Entropy of multiple bonds with restricted valence on the square lattice

Each edge of the infinite square lattice has a bond order from 0 to 2, and the four orders at a vertex must sum to 2 or 7. All such assignments have weight 1. Bound κ = lim Z^(1/N), where Z sums these weights on a rectangle of N vertices, with the outgoing edges free. The entropy per vertex is ln κ.

Bounds are rounded outwards (lower ones down, upper ones up). Gaps and percentages come from the printed numbers.

Let λₙ and μₙ be the growth factors of Z per row on an open strip and on a cylinder, with rows of n vertices. Building Z column by column instead uses a matrix S that is symmetric, because the weights are mirror symmetric. Rayleigh's principle for S, with half of a strip as trial vector, gives κ^(n−m) ≥ λₙ/λₘ for even m < n, and tr Sⁿ gives κⁿ ≤ μₙ for even n (Calkin–Wilf).

Each growth factor is the top eigenvalue of a transfer matrix T, in which a row stands for the n edges that lead to the next. Rows equivalent under spatial symmetry form one class. Entry (i, j) sums the weights of all rows of class j that can follow one of class i. Rows that are forbidden, or that nothing can follow, are left out.

With no vertices a row is one free edge, so λ₀ = 3.
Strip of 1, on 0, 1, 2: T = [3 2 1; 2 1 1; 1 1 2] has the characteristic factor x³ − 6x² + 5x + 2, so λ₁ ≈ 4.8951.
Strip of 2, on 00, 01, 02, 11, 12, 22: T = [3 4 2 2 2 1; 2 3 2 1 1 0; 1 2 3 0 1 0; 2 2 0 1 0 1; 1 1 1 0 1 1; 1 0 0 1 2 2] maps (6, 4, 3, 3, 2, 2) to (52, 35, 25, 25, 17, 17), so 25/3 ≤ λ₂ ≤ 35/4. Numerically, λ₂ ≈ 8.5921.
Cylinder of 2, joined both ways round, on 00, 01, 02, 11, 12, 22: T = [3 0 0 2 0 1; 0 2 0 0 1 0; 0 0 1 0 0 0; 2 0 0 1 0 1; 0 1 0 0 1 0; 1 0 0 1 0 2] has the characteristic factor x³ − 6x² + 5x + 2, so μ₂ ≈ 4.8951.
Strip of 3, on 000, 001, 002, 010, 011, 012, 020, 021, 022, 101, 102, 111, 112, 121, 122, 202, 212, 222: T = [3 4 2 2 4 2 1 2 2 1 0 2 2 1 2 0 0 1; 2 2 1 2 3 1 1 2 1 0 1 1 0 1 1 1 0 0; 1 1 2 1 1 1 1 1 1 1 3 0 1 0 0 1 1 0; 2 4 2 1 2 2 1 0 0 2 2 1 2 0 0 0 1 0; 2 3 1 1 2 1 0 0 1 1 0 1 1 0 0 0 0 0; 1 1 1 1 1 1 0 1 1 0 1 0 0 0 0 1 0 0; 1 2 2 1 0 0 2 2 0 1 2 0 0 0 0 1 0 0; 1 2 1 0 0 1 1 0 1 1 1 0 0 0 1 0 0 0; 1 1 1 0 1 1 0 1 2 0 0 0 0 1 1 0 0 0; 1 0 2 2 2 0 1 2 0 0 2 0 0 1 0 0 0 0; 0 1 3 1 0 1 1 1 0 1 1 0 1 0 0 0 0 0; 2 2 0 1 2 0 0 0 0 0 0 1 0 0 0 0 0 1; 1 0 1 1 1 0 0 0 0 0 1 0 0 0 1 0 0 1; 1 2 0 0 0 0 0 0 2 1 0 0 0 0 0 0 1 0; 1 1 0 0 0 0 0 1 1 0 0 0 1 0 0 0 1 1; 0 2 2 0 0 2 1 0 0 0 0 0 0 0 0 1 0 0; 0 0 2 1 0 0 0 0 0 0 0 0 0 1 2 0 0 1; 1 0 0 0 0 0 0 0 0 0 0 1 2 0 2 0 1 2] maps (48, 32, 24, 35, 25, 16, 22, 16, 14, 21, 16, 18, 11, 11, 9, 12, 8, 9) to (721, 479, 356, 533, 381, 238, 336, 234, 209, 313, 241, 272, 166, 169, 138, 178, 121, 132), so 234/16 ≤ λ₃ ≤ 169/11. Numerically, λ₃ ≈ 15.029.
Cylinder of 3, on 000, 001, 002, 011, 012, 022, 111, 112, 122, 222: T = [1 0 3 3 0 0 0 3 0 1; 0 3 1 0 2 0 1 0 1 0; 1 1 0 1 2 1 0 0 0 0; 1 0 1 2 0 0 0 1 0 0; 0 1 1 0 1 0 0 0 0 0; 0 0 1 0 0 1 0 0 0 0; 0 3 0 0 0 0 1 0 0 1; 1 0 0 1 0 0 0 0 1 0; 0 1 0 0 0 0 0 1 0 1; 1 0 0 0 0 0 1 0 3 0] maps (43, 33, 23, 22, 12, 5, 26, 14, 12, 19) to (239, 184, 127, 124, 68, 28, 144, 77, 66, 105), so 77/14 ≤ μ₃ ≤ 68/12. Numerically, μ₃ ≈ 5.5699.

Each eigenvalue lies between a Rayleigh quotient and the largest ratio (Tv)ᵢ/vᵢ of a positive vector (Collatz–Wielandt), and what follows uses those enclosures unrounded, or the exact values. The table skips some odd n, takes the best m, and gives the least gap so far in ln κ over the entropy, Δ ≈ 0.57 per vertex.
n | m | κ ≥ | κ ≤ | gap/Δ | time
1 | 0 | 1.6317 | – | – | <0.01 s
2 | 0 | 1.6923 | 2.2125 | 47% | <0.01 s
3 | 2 | 1.7491 | – | 41% | <0.01 s
4 | 2 | 1.7519 | 1.8501 | 9.6% | <0.01 s
5 | 4 | 1.7556 | – | 9.2% | <0.01 s
6 | 4 | 1.7560 | 1.7892 | 3.3% | <0.01 s
8 | 6 | 1.7570 | 1.7724 | 1.5% | 0.07 s
10 | 8 | 1.7575 | 1.7661 | 0.86% | 0.7 s
12 | 10 | 1.7576 | 1.7630 | 0.54% | 13 s

Altogether 0.5639 ≤ ln κ ≤ 0.5671. Averaging each vertex weight independently, like Pauling, gives κ ≈ 9 × 14/81 = 1.5556, whose logarithm lies 21% of Δ below the lower bound.